H in a trap and in an electric field of 0.15, m = 1: a moment bootstrap for the energy, and which identities to add

An electron moves at distance r from a nucleus of charge 1 fixed at the origin. A harmonic trap of frequency 0.15 is centred on the origin. An electric field of 0.15 is parallel to z. E is the lowest level with angular momentum 1 about the z axis. In atomic units
  H = −∇²/2 + V, with V = −1/r + 3z/20 + 9r²/800.
A large variational calculation gives E ≈ −0.274344 (computed). The task is to prove a lower bound without a basis set.

The configurations are |z| ≤ r. The lowest state is unique and has no nodes beyond those that its symmetry forces, so it is χ times a function of r and z, where χ = x + iy. As ∇²χ = 0, ∇²(χf) = χΔf, where Δf = ∇²f + 2∇χ·∇f/χ. Then
  |∇r|² = 1, |∇z|² = 1, ∇r·∇z = z/r, Δr = 4/r, Δz = 0.

Let ψ be the lowest state, ⟨X⟩ the mean of X with weight |ψ|², and g = ∇ ln(ψ/χ). For any function f, ⟨f(H − E)⟩ = 0, which after integrating by parts reads
  ⟨f|g|²/2 + f(V − E) − Δf/4⟩ = 0.
For any vector field Y, integrating by parts gives
  ⟨Y·g + div Y/2⟩ = 0,
where div includes the weight |χ|², so that div(h∇v) = ∇h·∇v + hΔv. Here Y and ∇f must stay bounded near the charges, have no jumps, and grow at most like a power, so that no boundary term is left. The bootstrap keeps a few of these identities, forgets that they come from a wave function, and allows any probability distribution of the configuration and of g that satisfies them. The bound is the lowest energy of any allowed distribution. An identity that this distribution already satisfies can't improve it alone. One that it violates may not either, if other distributions tie with it. To prove a bound, add the identities with multipliers, so that f and Y become sums, and κ multiplies the virial theorem, ⟨|g|²/2 − V′/2⟩ = 0, where V′ is the derivative of V with respect to a dilation, which multiplies each term by its degree in length. Completing the square in g gives
  ⟨f(V − E) − κV′/2 − Δf/4 + div Y/2 − |Y|²/(2(f + κ))⟩ ≤ 0, provided that f ≥ 0 and f + κ ≥ 0.
So if the function in these brackets is nowhere negative with E₀ in place of E, then (E − E₀)⟨f⟩ ≥ 0, and E ≥ E₀. “Proved” means that this was verified rigorously for all configurations by Bernstein subdivision. Proved bounds are rounded down, and the gaps and their percentages come from the bounds and E as printed. Limits are for ε → 0⁺, and a vanishing probability can still add to a mean that is large there. The distributions are rounded, so they meet even the kept identities only to within about 3% of their terms.

Each round scans a list of 28 simple identities for single additions, taking each f with its matching Y. It also looks for groups, by adding all the identities up to some degree and, if they gain, dropping the least useful in turn. It sets aside additions that gain too little, are numerically doubtful, or would bring more than 6 new identities or 17 in all. Of the rest it keeps the one with the largest estimate of ln(old gap/new gap)/(n + 1), even if another has a better bound. Here n is the number of identities added, and the gap is to the computed E. Any other additions shown are picked afterwards, and only if their bounds are worse and don't nearly tie. The tests on the distributions also come afterwards, and play no part in the choice.

Start with (1) and (2):
  (1) f = 1: ⟨|g|²⟩/2 − ⟨1/r⟩ + 3⟨z⟩/20 + 9⟨r²⟩/800 − E = 0.
  (2) Y = ∇r: ⟨∇r·g⟩ + 2⟨1/r⟩ = 0.
With f = 1 and Y = 0.5∇r, E ≥ −0.63 is proved, which leaves a gap of 0.36 to the computed E.
The allowed distribution with the lowest energy is about this one (computed), which no wave function has:
  probability 1 at r = 6.7, z = −6.7 (along −z), with g = −0.5∇r
  probability 0.1ε at r = ε, z = ε (at the origin, along +z), with g = −0.5∇r

Round 1. Some of the candidate identities, tested on this distribution with E = −0.63:
  (3) Y = ∇z: ⟨∇z·g⟩ = 0.
    Here the left side is 0.500.
  (4) Y = z∇z: ⟨z∇z·g⟩ + 1/2 = 0.
    Here the left side is −3.35 + 0.50 ≈ −2.85.
  (5) Y = r∇r: ⟨r∇r·g⟩ + 5/2 = 0.
    Here the left side is −3.35 + 2.50 ≈ −0.85.
  (6) f = z: ⟨z|g|²⟩/2 − ⟨z/r⟩ + 3⟨z²⟩/20 + 9⟨r²z⟩/800 − E⟨z⟩ = 0.
    Here the left side is −0.84 + 1.00 + 6.73 − 3.38 − 4.22 ≈ −0.71.
  (7) Y = z∇r: ⟨z∇r·g⟩ + 5⟨z/r⟩/2 = 0.
    Here the left side is 3.35 − 2.50 ≈ 0.85.
  (8) The virial theorem, from ⟨[H, G]⟩ = 0 for the generator G of dilations: ⟨|g|²⟩/2 − ⟨1/r⟩/2 − 3⟨z⟩/40 − 9⟨r²⟩/800 = 0.
    Here the left side is 0.125 − 0.125 + 0.503 − 0.505 ≈ −0.002.
Adding identities to those kept so far would give (computed):
  (3): E ≥ −0.42
  (3), (4) and (5): E ≥ −0.32
  (6) and (7): E ≥ −0.62
  (4): E ≥ −0.42
  (8): no gain (meaning under about 1% of what is left to gain)
Keep (3), (4) and (5). Leaving one of them out would give, for example (computed):
  (3) and (4) alone: E ≥ −0.36
  (3) and (5) alone: E ≥ −0.39
With f = 1 and Y = (0.55 + 0.086r)∇r + (0.65 − 0.04z)∇z, E ≥ −0.321 is proved, which leaves a gap of 0.047.

Round 2. Some of the candidate identities:
  (9) f = r²: ⟨r²|g|²⟩/2 − 5/2 − ⟨r⟩ + 3⟨r²z⟩/20 + 9⟨r⁴⟩/800 − E⟨r²⟩ = 0.
  (10) Y = r∇z: ⟨r∇z·g⟩ + ⟨z/r⟩/2 = 0.
  (11) Y = r²∇r: ⟨r²∇r·g⟩ + 3⟨r⟩ = 0.
Adding identities to those kept so far would give (computed):
  (10): E ≥ −0.316
  (7): E ≥ −0.315
  (8): no gain
  (9) and (11): E ≥ −0.286
Keep (9) and (11). Leaving one of them out would give, for example (computed):
  (9) alone: no gain
With f = 1 + 0.0105r² and Y = (0.712 − 0.05r + 0.028r²)∇r + (0.647 − 0.112z)∇z, E ≥ −0.2868 is proved, which leaves a gap of 0.012.

Round 3. Some of the candidate identities:
  (12) f = r: ⟨r|g|²⟩/2 − ⟨1/r⟩ − 1 + 3⟨rz⟩/20 + 9⟨r³⟩/800 − E⟨r⟩ = 0.
Adding identities to those kept so far would give (computed):
  (12): E ≥ −0.2847
  (6) and (7): E ≥ −0.2824
  (8): E ≥ −0.2855
  (8), (10) and (12): E ≥ −0.2757
Keep (8), (10) and (12). Leaving one of them out would give, for example (computed):
  (8) and (12) alone: E ≥ −0.2843
  (10) and (12) alone: E ≥ −0.2773
With f = 1 + 0.84r + 0.008r², Y = (1.454 − 0.011r + 0.151r²)∇r + (−0.01 + r − 0.005z)∇z and κ = 0.6, E ≥ −0.27574 is proved, which leaves a gap of 0.0014.
One more round was tried, but did not end in a better proved bound.

With 10 identities, the gap is 0.39% of the first one.